Raising a lower bound a few operators at a time: 9 electrons in 7 orbitals of NO at 1.35 Å

NO, with its nuclei 1.35 Å apart along z. We keep 9 electrons in 7 localized ROHF/cc-pVDZ orbitals of the doublet, and freeze the other 6. Filled in the mean field: 1 = σ(N–O), 2 = s(N), 3 = πx(N–O), 4 = πy(N–O). Half filled: 5 = πx*(N–O). Empty: 6 = πy*(N–O), 7 = σ*(N–O).

Let a_p and b_p remove an up and a down electron from orbital p, and E_pq = a_p†a_q + b_p†b_q. Then H = Σ h_pq E_pq + ½ Σ (pq|rs) (E_pq E_rs − δ_qr E_ps) is defined by these rounded integrals, with h_pq = h_qp and (pq|rs) = (qp|rs) = (rs|pq). Any others are set to zero. That can drop small repulsion integrals. With that and the rounding, this H is only a model of the active space. Energies are in millihartree.
h11 = −5756, h22 = −4670, h33 = −4674, h44 = −4627, h55 = −4486, h66 = −4537, h77 = −4661, h12 = −274, h17 = 41, h27 = −249, h35 = −43, h46 = 17
(11|11) = 837, (11|22) = 483, (11|33) = 621, (11|44) = 602, (11|55) = 559, (11|66) = 582, (11|77) = 745, (22|22) = 762, (22|33) = 353, (22|44) = 415, (22|55) = 633, (22|66) = 568, (22|77) = 529, (33|33) = 683, (33|44) = 560, (33|55) = 453, (33|66) = 494, (33|77) = 591, (44|44) = 570, (44|55) = 463, (44|66) = 535, (44|77) = 576, (55|55) = 648, (55|66) = 555, (55|77) = 574, (66|66) = 599, (66|77) = 591, (77|77) = 725
(12|12) = 20, (13|13) = 51, (14|14) = 54, (15|15) = 23, (16|16) = 22, (17|17) = 208, (23|23) = 14, (24|24) = 34, (25|25) = 111, (26|26) = 88, (27|27) = 53, (34|34) = 25, (35|35) = 106, (36|36) = 15, (37|37) = 29, (45|45) = 13, (46|46) = 182, (47|47) = 29, (56|56) = 25, (57|57) = 33, (67|67) = 35
(11|12) = 32, (11|17) = −36, (11|27) = 76, (11|35) = −17, (11|46) = −30, (22|12) = −13, (22|17) = 144, (22|27) = −63, (22|35) = 124, (22|46) = 167, (33|12) = 6, (33|17) = −129, (33|27) = 57, (33|35) = −118, (33|46) = −131, (44|12) = 13, (44|17) = −64, (44|27) = 47, (44|35) = −50, (44|46) = −78, (55|12) = 20, (55|17) = 99, (55|27) = 10, (55|35) = 88, (55|46) = 95, (66|12) = 14, (66|17) = 35, (66|27) = 22, (66|35) = 22, (66|46) = 39, (77|12) = 17, (77|17) = −15, (77|27) = 50, (77|35) = −10, (77|46) = −15
(12|17) = 26, (12|27) = 27, (12|35) = 12, (12|46) = 15, (13|15) = 7, (13|23) = 7, (13|25) = 25, (13|37) = −21, (13|57) = 30, (14|24) = 16, (14|26) = 28, (14|47) = −8, (14|67) = 38, (15|23) = 11, (15|25) = 23, (15|37) = 17, (15|57) = 20, (16|24) = 13, (16|26) = 15, (16|47) = 24, (16|67) = 8, (17|27) = −18, (17|35) = 116, (17|46) = 153, (23|25) = 39, (23|37) = 7, (23|57) = 10, (24|26) = 54, (24|47) = 12, (24|67) = 13, (25|37) = 8, (25|57) = 26, (26|47) = 12, (26|67) = 22, (27|35) = −16, (27|46) = −24, (34|36) = −13, (34|45) = −4, (34|56) = 14, (35|46) = 115, (36|45) = 12, (36|56) = 2, (45|56) = 11

E₀ is the lowest energy of this finite-basis H for 9 electrons with total spin 1/2. ⟨H⟩ is linear in the moments γ_pq = ⟨E_pq⟩ and Γ(pq|rs) = ⟨E_pq E_rs⟩ − δ_qr γ_ps, the spin-free one- and two-electron reduced density matrices (RDMs). As H is real, we can take the state to be real, with γ_pq = γ_qp and Γ(pq|rs) = Γ(rs|pq) = Γ(qp|sr). Minimizing ⟨H⟩ over all values of the moments that meet a chosen set of necessary conditions is a semidefinite program, and gives a lower bound (the variational 2-RDM method, or bootstrap).

Our operators are the excitations E_pq, the triplet excitations M_pq = √6 b_p†a_q, the singlet pairs S_pq = b_q a_p + b_p a_q, the triplet pairs T_pq = √6 a_q a_p, the hole pairs S† and T†, and c_p = √2 a_p and c†. The square roots only clear fractions. Averaging a state over all directions of its spin leaves γ and Γ unchanged, so we always do so, for trial states too. Then γ and Γ determine the averages of our operators' products. Normal ordering gives
⟨S_pq†S_rs⟩ = Γ(pr|qs) + Γ(ps|qr)
⟨T_pq†T_rs⟩ = Γ(pr|qs) − Γ(ps|qr)
For holes, add 2δ_pq w_rs + 2δ_rs w_pq − δ_ps w_rq − δ_rq w_ps to each Γ(pq|rs), where w = δ − γ.

The N-representability conditions that we impose are:
- Sum rules, two for the number of electrons and one for the total spin: Σ γ_pp = 9, Σ_r Γ(pq|rr) = 8γ_pq and Σ Γ(pq|qp) = −24.
- Box bounds: 0 ≤ γ_pp ≤ 2, 0 ≤ Γ(pp|qq) ≤ 4, and any other γ is within ±1 and Γ within ±2.
- ⟨A†A⟩ ≥ 0 for each single operator A above.
- The square O†O has ⟨O†O⟩ ≥ 0 for every real combination O of the operators in a chosen basis, so that their moment matrix ⟨A†B⟩ is positive semidefinite. It has a block for each type of operator, and the constant 1 counts as type E. Complete blocks give the P (S, T), Q (S†, T†) and G (E, M) conditions.

This H is small enough to diagonalize, so we do that first. To make a trial state, we take the main kets of the exact lowest state, and optimize and round their amplitudes. This trial state, which we don't normalize, gives an upper bound. In its kets, pq creates the singlet pair a_p†b_q† + a_q†b_p†, pp creates a_p†b_p†, and a lone p creates a_p†.
ψ = 100|11 22 33 44 5⟩ − 21|11 22 33 66 5⟩ − 13|11 22 44 55 3⟩ + 9|11 22 46 55 3⟩ − 8|22 33 44 77 5⟩ − 7|11 22 33 45 6⟩ − 6|11 33 44 66 5⟩ + 5|17 22 44 55 3⟩ − 4|11 22 55 66 3⟩ − 4|17 22 33 46 5⟩ − 3|11 22 34 55 6⟩ + 3|11 44 55 66 3⟩ + 3|14 22 33 67 5⟩ + 3|22 33 66 77 5⟩ − 2|11 22 33 77 5⟩ − 2|11 22 44 77 5⟩ − 2|11 25 33 44 7⟩ + 2|11 27 33 46 5⟩ − 2|11 27 44 55 3⟩ − 2|11 33 44 77 5⟩ − 2|13 22 44 55 7⟩ + 2|17 22 33 66 5⟩ − 2|17 22 55 66 3⟩ + 2|22 33 44 57 1⟩ − 2|22 46 55 77 3⟩ − |12 33 44 77 5⟩ + |22 55 66 77 3⟩
Its energy is U ≈ −25523.110, and its correlation energy, counted from its first ket, is 138. The orbitals hold 1.96, 1.99, 1.95, 1.87, 1.05, 0.14 and 0.04 electrons. By the gap we mean U minus the lower bound, and by a gain or loss a rise or fall of the lower bound. We also solve with complete blocks beforehand, and use that bound and E₀ to judge our progress and decide when to stop.

We start from 99 operators, and add 2 by a quick search that, after each solve, takes the candidate with the highest estimated gain per operator. That gives this basis:
Complete blocks: E, M
Block S†: S22†, S55†
The bound is then −25620.1.

At each step we look for single operators or small groups that would rule out the current minimizer, and shortlist them, mainly by cheap estimates that use ψ. We try each candidate by solving again, and keep the one that raises the bound most per operator. Those that we show or work through are picked afterwards: the winner, and a sample that favours large gains and violations. Choices are made before rounding, and ties or very near ties are broken arbitrarily. Gains, losses and computed bounds follow from the rounded gaps, so a very small gain or loss shows as zero. Moments, matrix entries, weights and other diagnostics are each rounded from unrounded values, so they can disagree in the last digits, or show as zero when small. Numbers are computed in floating point unless they are called proved. Proved bounds are rounded outwards, and the windows between them come from the printed numbers, as do percentages. By the minimizer we mean the optimal moments, taken near their analytic centre if they aren't unique.

In tables, O combines the new operators, and perhaps some already in the basis, so that its square has a negative average at the minimizer.

Steps 1 to 4, showing only what we keep:
step | gap | add | O | ⟨O†O⟩ | in ψ | gain
1 | 97.0 | S66† | S22† + 0.5 S55† + 0.5 S66† | −0.56 | 0.70 | 11.9
2 | 85.1 | S33† | S33† + 0.4 S55† | −0.32 | 0.001 | 7.1
3 | 78.0 | S77† | S22† + 0.2 S55† + 0.2 S66† + 0.2 S77† | −0.092 | 0.20 | 6.5
4 | 71.5 | S44† | S44† + 0.4 S66† | −0.29 | 0.16 | 5.9

The dual solution is a certificate: it writes ⟨H⟩ as the bound plus nonnegative terms, such as weighted squares. A term's slack is its value in ψ, so the slacks add up to the gap and show where the bound, or ψ, falls short. In a tight certificate, an operator's square can therefore have a large weight only if the operator nearly annihilates ψ. A certificate's split into squares isn't unique, so squares that we quote in different places can come from different splits.

Step 5. The gap is 65.6. We try 13 candidates, and show 6.
Slack in each block or other part of the certificate, leaving out any that rounds to zero: box bounds 1, single operators 2, E 33, M 24, S† 6.
add | O | ⟨O†O⟩ | in ψ | gain
S11† | S11† + 0.3 S55† + 0.2 S66† | −0.16 | 0.17 | 4.2
S17† | S17† + S22† − 0.6 S33† | −0.030 | 0.053 | 0.6
S35† | S35† + 0.9 S22† + 0.5 S55† | −0.21 | 0.014 | 3.4
S46† | S46† + 0.8 S22† − 0.6 S33† | −0.24 | 0.074 | 3.5
T17†, T46† | T17† + T46† | −0.082 | 0.023 | 0.5
T36†, T45†, T56† | T36† + T45† + 0.2 T56† | −0.44 | 0.037 | 4.7
We keep S11†, which puts a singlet pair into σ(N–O). Since S11† puts an electron into the nearly full σ(N–O), it nearly annihilates ψ, and its square averages to only 0.029 there. The new certificate has S11† in the square of S22† + 0.67 S11† + 0.15 S77† + 0.15 S55† + …, with weight 30, and its cross terms with S11† supply 12 of the coefficient 23 of Γ(15|15) in ⟨H⟩.

Step 6. The gap is 61.4. We try 12 candidates, and show 9.
(a) The minimizer has Γ(33|35) = 0.32 (0.10 in ψ; coefficient −236 in ⟨H⟩, counting every term with this moment) and Γ(33|55) = 1.15 (2.00 in ψ). For A = S33†, B = S35† and C = S22†,
⟨A†A⟩ = 4 − 4γ33 + 2Γ(33|33) = 0.10
⟨A†B⟩ = −2γ35 + 2Γ(33|35) = 0.18, ⟨B†B⟩ = 2 − γ33 − γ55 + Γ(33|55) + Γ(35|53) = 0.16
⟨A†C⟩ = 2Γ(23|23) = 0.07, ⟨B†C⟩ = 2Γ(23|25) = −0.07, ⟨C†C⟩ = 4 − 4γ22 + 2Γ(22|22) = 0.08
So O = A − 0.9B − 0.7C has ⟨O†O⟩ = −0.24, against 0.008 in ψ.
Adding S35† gains 3.2.
(b) The minimizer has Γ(33|44) = 3.41 (3.67 in ψ) and γ66 = 0.62 (0.14 in ψ). For A = S34† and B = S36†,
⟨A†A⟩ = 2 − γ33 − γ44 + Γ(33|44) + Γ(34|43) = 0.02
⟨A†B⟩ = −γ46 + Γ(33|46) + Γ(34|63) = 0.16, ⟨B†B⟩ = 2 − γ33 − γ66 + Γ(33|66) + Γ(36|63) = 0.13
So O = A − 0.7B has ⟨O†O⟩ = −0.14, against 0.008 in ψ.
Adding S34† and S36† gains 1.7, though neither helps alone.
(c) The minimizer has γ66 = 0.62 (0.14 in ψ) and Γ(44|55) = 1.29 (1.94 in ψ). For A = T36†, B = T45† and C = T56†,
⟨A†A⟩ = 6 − 3γ33 − 3γ66 + Γ(33|66) − Γ(36|63) = 0.24
⟨A†B⟩ = Γ(34|65) − Γ(35|64) = −0.34, ⟨B†B⟩ = 6 − 3γ44 − 3γ55 + Γ(44|55) − Γ(45|54) = 0.13
⟨A†C⟩ = −3γ35 + Γ(35|66) − Γ(36|65) = −0.51, ⟨B†C⟩ = 3γ46 + Γ(45|56) − Γ(46|55) = −0.14, ⟨C†C⟩ = 6 − 3γ55 − 3γ66 + Γ(55|66) − Γ(56|65) = 2.64
So O = A + B + 0.2C has ⟨O†O⟩ = −0.46, against 0.037 in ψ.
Adding T36†, T45† and T56† gains 4.5.
Gains from other candidates: S44, S55 and S66 → 0.4; S55 and S66 → 0.2; S17† → 0.7; S27† → 0.2; S46† → 3.1; T36† and T45† → 1.8.
We keep S35†, which puts a singlet pair into πx(N–O) and πx*(N–O). Since S35† puts an electron into the nearly full πx(N–O), it nearly annihilates ψ, and its square averages to only 0.0004 there. The new certificate has S35† in the square of S22† + 0.73 S35† + 0.33 S55† − 0.21 S11† + …, with weight 23, and its cross terms with S35† supply 68 of the coefficient 78 of Γ(23|25) in ⟨H⟩.

Step 7. The gap is 58.2. We try 12 candidates, and show 6.
(a) The minimizer has Γ(46|64) = −0.49 (0.02 in ψ; coefficient 182 in ⟨H⟩) and γ66 = 0.62 (0.14 in ψ). For A = S46†, B = S22† and C = S33†,
⟨A†A⟩ = 2 − γ44 − γ66 + Γ(44|66) + Γ(46|64) = 0.02
⟨A†B⟩ = 2Γ(24|26) = −0.10, ⟨B†B⟩ = 4 − 4γ22 + 2Γ(22|22) = 0.07
⟨A†C⟩ = 2Γ(34|36) = 0.06, ⟨B†C⟩ = 2Γ(23|23) = 0.05, ⟨C†C⟩ = 4 − 4γ33 + 2Γ(33|33) = 0.11
So O = A + 0.8B − 0.5C has ⟨O†O⟩ = −0.17, against 0.074 in ψ.
Adding S46† gains 3.0.
(b) The minimizer has γ66 = 0.62 (0.14 in ψ). For A = T26† and B = T16†,
⟨A†A⟩ = 6 − 3γ22 − 3γ66 + Γ(22|66) − Γ(26|62) = 0
⟨A†B⟩ = −3γ12 + Γ(12|66) − Γ(16|62) = −0.060, ⟨B†B⟩ = 6 − 3γ11 − 3γ66 + Γ(11|66) − Γ(16|61) = 0.09
So O = A + 0.5B has ⟨O†O⟩ = −0.038, against 0.012 in ψ.
Adding T16† and T26† gains 0.5.
(c) The minimizer has Γ(56|56) = −0.10 (0.00 in ψ; coefficient 25 in ⟨H⟩), Γ(55|55) = 0 (0.09 in ψ) and Γ(66|66) = 0 (0.09 in ψ). For O = S55 + S66,
⟨O†O⟩ = 2Γ(55|55) + 2Γ(66|66) + 4Γ(56|56) = 0.00 + 0.00 − 0.40 = −0.40, against 0.37 in ψ.
Adding S55 and S66 gains 0.2. The new minimizer satisfies this square mainly by moving Γ(56|56) from −0.10 to 0.
Gains from other candidates: S44, S55 and S66 → 0.4; S34† and S56† → 5.0; T36†, T45† and T56† → 4.4.
We keep S46†, which puts a singlet pair into πy(N–O) and πy*(N–O). The new certificate has S46† in the square of S22† + 0.56 S46† + 0.47 S35† − 0.23 S11† + …, with weight 34, and its cross terms with S46† supply 77 of the coefficient 108 of Γ(24|26) in ⟨H⟩.

Step 8. The gap is 55.2. We try 12 candidates, and show 10.
Terms with most slack, taking at most one from each block: the square of E33 − 0.84 E17 + 0.79 E44 − 5.08 + … with weight 226 has 8; the square of S22† + 0.32 S44† + 0.25 S11† + 0.25 S55† + … with weight 78 has 5; the square of M17 + 0.89 M35 − 0.58 M77 + 0.51 M44 + … with weight 17 has 5.
(a) The minimizer has γ66 = 0.61 (0.14 in ψ) and Γ(44|55) = 1.27 (1.94 in ψ). For A = T45† and B = T36†,
⟨A†A⟩ = 6 − 3γ44 − 3γ55 + Γ(44|55) − Γ(45|54) = 0.16
⟨A†B⟩ = Γ(34|65) − Γ(35|64) = −0.30, ⟨B†B⟩ = 6 − 3γ33 − 3γ66 + Γ(33|66) − Γ(36|63) = 0.27
So O = A + 0.8B has ⟨O†O⟩ = −0.15, against 0.071 in ψ.
Adding T36† and T45† gains 0.9.
(b) The minimizer has Γ(33|55) = 1.14 (2.00 in ψ) and γ35 = 0.25 (0.10 in ψ; coefficient −86 in ⟨H⟩). For A = S12†, B = S35† and C = S55†,
⟨A†A⟩ = 2 − γ11 − γ22 + Γ(11|22) + Γ(12|21) = 0.022
⟨A†B⟩ = Γ(13|25) + Γ(15|23) = −0.010, ⟨B†B⟩ = 2 − γ33 − γ55 + Γ(33|55) + Γ(35|53) = 0.17
⟨A†C⟩ = 2Γ(15|25) = −0.150, ⟨B†C⟩ = −2γ35 + 2Γ(35|55) = −0.40, ⟨C†C⟩ = 4 − 4γ55 + 2Γ(55|55) = 1.22
So O = A + 0.7B + 0.4C has ⟨O†O⟩ = −0.058, against 0.0005 in ψ.
Adding S12† gains 2.9.
(c) The minimizer has Γ(33|44) = 3.45 (3.67 in ψ) and Γ(36|45) = −0.19 (0.05 in ψ; coefficient 24 in ⟨H⟩). For A = S34† and B = S56†,
⟨A†A⟩ = 2 − γ33 − γ44 + Γ(33|44) + Γ(34|43) = 0
⟨A†B⟩ = Γ(35|46) + Γ(36|45) = −0.48, ⟨B†B⟩ = 2 − γ55 − γ66 + Γ(55|66) + Γ(56|65) = 0.96
So O = A + 0.4B has ⟨O†O⟩ = −0.23, against 0.056 in ψ.
Adding S34† and S56† gains 6.9, though neither helps alone.
Gains from other candidates: S55 and S66 → 1.1; S27† → 0.6; T14†, T16† and T47† → 0.6; T16†, T26† and T47† → 0.6; T16† and T47† → 0.4; T35† and T46† → 0.5; T36†, T45† and T56† → 4.3.
We keep S34† and S56†. To see why S34† and S56† go together, note that S34†|11 22 46 55 3⟩ = −S56†|11 22 33 44 5⟩ and S34†|11 22 34 55 6⟩ = 2 S56†|11 22 33 44 5⟩. In ψ, |11 22 46 55 3⟩, |11 22 34 55 6⟩ and |11 22 33 44 5⟩ have amplitudes 9, −3 and 100, so they cancel in S34† + 0.15 S56†. Its square averages to 0.0013 in ψ, against 0.022 for S34† alone. The new certificate has S56† in the square of S34† + 0.28 S56†, with weight 54.

Step 9. The gap is 48.3. We try 12 candidates, and show 9.
(a) The minimizer has Γ(56|56) = −0.18 (0.00 in ψ; coefficient 25 in ⟨H⟩), Γ(33|55) = 1.29, Γ(35|53) = −0.53, Γ(35|55) = 0.05, Γ(36|56) = 0.11, Γ(55|55) = 0 and Γ(66|66) = 0. For O = S55 + S66 − 0.3 S35,
⟨O†O⟩ = 2Γ(55|55) + 2Γ(66|66) + 0.09[Γ(33|55) + Γ(35|53)] + 4Γ(56|56) − 1.2Γ(35|55) − 1.2Γ(36|56) = 0.00 + 0.00 + 0.07 − 0.72 − 0.06 − 0.13 = −0.84, against 0.34 in ψ.
Adding S35, S55 and S66 gains 0.8.
(b) The minimizer has Γ(15|25) = −0.08 (0.00 in ψ; coefficient 46 in ⟨H⟩) and γ66 = 0.53 (0.14 in ψ). For A = S12†, B = S22†, C = S55† and D = S66†,
⟨A†A⟩ = 2 − γ11 − γ22 + Γ(11|22) + Γ(12|21) = 0.021
⟨A†B⟩ = −2γ12 + 2Γ(12|22) = −0.010, ⟨B†B⟩ = 4 − 4γ22 + 2Γ(22|22) = 0.07
⟨A†C⟩ = 2Γ(15|25) = −0.15, ⟨B†C⟩ = 2Γ(25|25) = −0.12, ⟨C†C⟩ = 4 − 4γ55 + 2Γ(55|55) = 1.05
⟨A†D⟩ = 2Γ(16|26) = −0.15, ⟨B†D⟩ = 2Γ(26|26) = −0.19, ⟨C†D⟩ = 2Γ(56|56) = −0.36, ⟨D†D⟩ = 4 − 4γ66 + 2Γ(66|66) = 1.89
So O = A + 0.7B + 0.3C + 0.2D has ⟨O†O⟩ = −0.085, against 0.090 in ψ.
Adding S12† gains 2.8.
Gains from other candidates: S55 and S66 → 0.7; S13†, S25† and S57† → 1.2; S13† and S57† → 0.8; S17† → 1.0; S27† → 0.5; S36† → 0.7; T36†, T45† and T56† → 3.6.
We keep S12†, which puts a singlet pair into σ(N–O) and s(N).

Step 10. The gap is 45.5. We try 28 candidates, and show 12.
(a) The minimizer has γ66 = 0.53 (0.14 in ψ) and Γ(44|55) = 1.31 (1.94 in ψ). For A = T45†, B = T36† and C = T56†,
⟨A†A⟩ = 6 − 3γ44 − 3γ55 + Γ(44|55) − Γ(45|54) = 0
⟨A†B⟩ = Γ(34|65) − Γ(35|64) = −0.21, ⟨B†B⟩ = 6 − 3γ33 − 3γ66 + Γ(33|66) − Γ(36|63) = 0.21
⟨A†C⟩ = 3γ46 + Γ(45|56) − Γ(46|55) = −0.21, ⟨B†C⟩ = −3γ35 + Γ(35|66) − Γ(36|65) = −0.48, ⟨C†C⟩ = 6 − 3γ55 − 3γ66 + Γ(55|66) − Γ(56|65) = 2.83
So O = A + 0.8B + 0.2C has ⟨O†O⟩ = −0.33, against 0.059 in ψ.
Adding T36†, T45† and T56† gains 3.9.
(b) The minimizer has Γ(33|33) = 1.77 (1.91 in ψ) and Γ(12|72) = −0.015 (0.000 in ψ; coefficient 54 in ⟨H⟩). For A = S17†, B = S22† and C = S33†,
⟨A†A⟩ = 2 − γ11 − γ77 + Γ(11|77) + Γ(17|71) = 0.029
⟨A†B⟩ = 2Γ(12|72) = −0.031, ⟨B†B⟩ = 4 − 4γ22 + 2Γ(22|22) = 0.060
⟨A†C⟩ = 2Γ(13|73) = 0.009, ⟨B†C⟩ = 2Γ(23|23) = 0.043, ⟨C†C⟩ = 4 − 4γ33 + 2Γ(33|33) = 0.063
So O = A + 0.9B − 0.7C has ⟨O†O⟩ = −0.014, against 0.050 in ψ.
Adding S17† gains 1.0.
(c) The minimizer has Γ(56|56) = −0.18 (0.00 in ψ; coefficient 25 in ⟨H⟩), Γ(55|55) = 0 and Γ(66|66) = 0. For O = S55 + S66,
⟨O†O⟩ = 2Γ(55|55) + 2Γ(66|66) + 4Γ(56|56) = 0.00 + 0.00 − 0.72 = −0.72, against 0.37 in ψ.
Adding S55 and S66 gains 0.8.
Gains from other candidates: S35, S55 and S66 → 0.9; S44 and S66 → 0.4; S13† and S57† → 1.0; S45† → 0.5; T13†, T15† and T23† → 0.2; T16† and T26† → 0.1; T17† and T27† → 0.4; T17† and T46† → 0.1; T35† and T46† → 0.4.
We keep T36†, T45† and T56†.

Step 11. The gap is 41.6. We try 29 candidates, and show 10.
(a) The minimizer has Γ(33|44) = 3.54 (3.67 in ψ) and Γ(34|43) = −1.73 (−1.83 in ψ; coefficient 25 in ⟨H⟩). For A = T34† and B = T56†,
⟨A†A⟩ = 6 − 3γ33 − 3γ44 + Γ(33|44) − Γ(34|43) = 0
⟨A†B⟩ = Γ(35|46) − Γ(36|45) = −0.34, ⟨B†B⟩ = 6 − 3γ55 − 3γ66 + Γ(55|66) − Γ(56|65) = 2.70
So O = A + 0.1B has ⟨O†O⟩ = −0.041, against 0.0080 in ψ.
Adding T34† gains 1.1.
(b) The minimizer has Γ(46|64) = −0.31 (0.02 in ψ; coefficient 182 in ⟨H⟩) and γ66 = 0.45 (0.14 in ψ). For A = S17†, B = S22†, C = S46† and D = S44†,
⟨A†A⟩ = 2 − γ11 − γ77 + Γ(11|77) + Γ(17|71) = 0.028
⟨A†B⟩ = 2Γ(12|72) = −0.030, ⟨B†B⟩ = 4 − 4γ22 + 2Γ(22|22) = 0.052
⟨A†C⟩ = Γ(14|76) + Γ(16|74) = −0.019, ⟨B†C⟩ = 2Γ(24|26) = −0.022, ⟨C†C⟩ = 2 − γ44 − γ66 + Γ(44|66) + Γ(46|64) = 0.047
⟨A†D⟩ = 2Γ(14|74) = −0.001, ⟨B†D⟩ = 2Γ(24|24) = 0.056, ⟨C†D⟩ = −2γ46 + 2Γ(44|46) = 0.024, ⟨D†D⟩ = 4 − 4γ44 + 2Γ(44|44) = 0.16
So O = A + B + 0.8C − 0.4D has ⟨O†O⟩ = −0.049, against 0.049 in ψ.
Adding S17† gains 1.2.
(c) The minimizer has Γ(56|56) = −0.29 (0.00 in ψ; coefficient 25 in ⟨H⟩), Γ(55|55) = 0 and Γ(66|66) = 0.01. For O = S55 + S66,
⟨O†O⟩ = 2Γ(55|55) + 2Γ(66|66) + 4Γ(56|56) = 0.00 + 0.02 − 1.16 = −1.14, against 0.37 in ψ.
Adding S55 and S66 gains 1.4.
Gains from other candidates: S27 and S55 → 0.0; S13† and S25† → 0.1; S13† and S57† → 0.9; S14†, S26† and S67† → 0.9; T13† and T15† → 0.1; T13† and T23† → 0.3; T13†, T23† and T57† → 0.4.
We keep S17†, which puts a singlet pair into σ(N–O) and σ*(N–O).

Step 12. The gap is 40.4. We try 28 candidates, and show 9.
Terms with most slack: the square of E33 − 0.86 E17 + 0.79 E11 − 5.25 + … with weight 250 has 6; the square of S22† + 0.34 S33† + 0.31 S44† + 0.28 S55† + … with weight 88 has 5; the square of M17 + 0.32 M27 − 0.27 M77 + 0.2 M22 + … with weight 103 has 3.3.
(a) The minimizer has Γ(56|56) = −0.29 (0.00 in ψ; coefficient 25 in ⟨H⟩), Γ(55|55) = 0 and Γ(66|66) = 0.01. For O = S55 + S66,
⟨O†O⟩ = 2Γ(55|55) + 2Γ(66|66) + 4Γ(56|56) = 0.00 + 0.02 − 1.16 = −1.14, against 0.37 in ψ.
Adding S55 and S66 gains 1.4.
(b) The minimizer has γ66 = 0.45 (0.14 in ψ) and Γ(36|63) = −0.42 (−0.13 in ψ; coefficient 15 in ⟨H⟩). For A = S34† and B = S36†,
⟨A†A⟩ = 2 − γ33 − γ44 + Γ(33|44) + Γ(34|43) = 0.053
⟨A†B⟩ = −γ46 + Γ(33|46) + Γ(34|63) = 0.083, ⟨B†B⟩ = 2 − γ33 − γ66 + Γ(33|66) + Γ(36|63) = 0.065
So O = A − 0.9B has ⟨O†O⟩ = −0.044, against 0.0089 in ψ.
Adding S36† gains 0.4.
(c) The minimizer has Γ(33|44) = 3.54 (3.67 in ψ) and Γ(34|43) = −1.73 (−1.83 in ψ; coefficient 25 in ⟨H⟩). For A = T34† and B = T56†,
⟨A†A⟩ = 6 − 3γ33 − 3γ44 + Γ(33|44) − Γ(34|43) = 0
⟨A†B⟩ = Γ(35|46) − Γ(36|45) = −0.34, ⟨B†B⟩ = 6 − 3γ55 − 3γ66 + Γ(55|66) − Γ(56|65) = 2.69
So O = A + 0.1B has ⟨O†O⟩ = −0.041, against 0.0080 in ψ.
Adding T34† gains 1.0.
Gains from other candidates: S35 and S55 → 0.0; S46 and S55 → 0.0; S13†, S25† and S57† → 1.1; S13† and S57† → 0.9; T12† and T35† → 0.1; T17† and T46† → 0.0.
We keep T34†, which puts a triplet pair into πx(N–O) and πy(N–O). The new certificate has T34† in the square of T34† + 0.18 T45† + 0.15 T36† + 0.13 T56†, with weight 25, and its cross terms with T34† supply −7.7 of the coefficient −26 of Γ(34|63) in ⟨H⟩.

Step 13. The gap is 39.4. We try 27 candidates, and show 6.
Gains from some candidates: S46 and S55 → 0.1; S55 and S66 → 1.6; S14† and S67† → 1.0; S36† → 0.6; T13† and T15† → 0.2; T35† and T46† → 0.1.
A larger group can help where its members can't. So when progress is slow, we may also add many of a block's operators at once, and repeatedly drop those that the certificate needs least. Of the groups along the way that are small enough for one step (never over 14) and keep over 15% of the gain that the pruning starts with, we take the one that gains most per operator. Blocks that are hardly violated or lack fewer than four operators are left out. A dash means that the operators added gain too little to be worth pruning, or that pruning left no such group.
block | lowest eigenvalue if complete | missing operators | gain from all | group left by pruning | its gain | per operator
S | −0.68 | 28 | 2.8 | S55, S66 | 1.6 | 0.80
S† | −0.057 | 15 | 7.6 | S13†, S14†, S57†, S67† | 2.6 | 0.65
T† | −0.040 | 17 | 1.7 | – | – | –
We keep S55 and S66.

With 17 operators added, the bound is −25560.9 and the gap is 37.8. We stop here to keep the program small.

Gains from completing one block: S → 1.2; S† → 7.8; T → 0.0; T† → 2.0.
Completing every block, which gives all of P, Q and G, would leave a gap of 26.21. Adding the T1 and T2 conditions as well, ⟨O†O + OO†⟩ ≥ 0 for every cubic O, would leave 11.81.

To see which of the first 12 choices still matter, we take each out of the final basis in turn:
operators | gain when added | loss if removed now
S66† | 11.9 | 23.7
S33† | 7.1 | 13.4
S77† | 6.5 | 8.0
S44† | 5.9 | 11.6
S11† | 4.2 | 4.4
S35† | 3.2 | 5.1
S46† | 3.0 | 6.8
S34†, S56† | 6.9 | 6.9
S12† | 2.8 | 3.0
T36†, T45†, T56† | 3.9 | 5.9
S17† | 1.2 | 1.2
T34† | 1.0 | 1.2

The sum-of-squares certificate for the conditions that we chose, rounded to rational numbers and verified in exact arithmetic, proves E₀ ≥ −25561.0. These are some of its main squares:
weight | operator | slack
464 | E17 − 0.44 E33 − 0.43 E77 + 2.42 + … | 3.0
180 | E33 − 0.78 E46 + 0.72 E44 − 4.93 + … | 3.6
126 | S22† + 0.26 S12† + 0.23 S46† + 0.2 S55† + … | 3.2
118 | M17 − 0.29 M77 − 0.19 M11 + 0.13 M27 + … | 3.0
74 | E11 + 0.78 E77 + 0.64 E21 − 2.47 + … | 1.7
31 | S44† − 0.34 S46† + 0.24 S66† − 0.15 S35† + … | 0.5
The sum E11 + E77 counts the electrons in σ(N–O) and σ*(N–O) together, and that number fluctuates much less than its parts: its variance is 0.0072 in ψ, against 0.050 for E11 alone.

With the trial state, we have proved −25561.0 ≤ E₀ ≤ −25523.1, a window of 37.9, or 27% of ψ's correlation energy. Our earlier diagonalization gave E₀ ≈ −25527.0, so the lower bound is off by 34.0 and the upper by 3.9.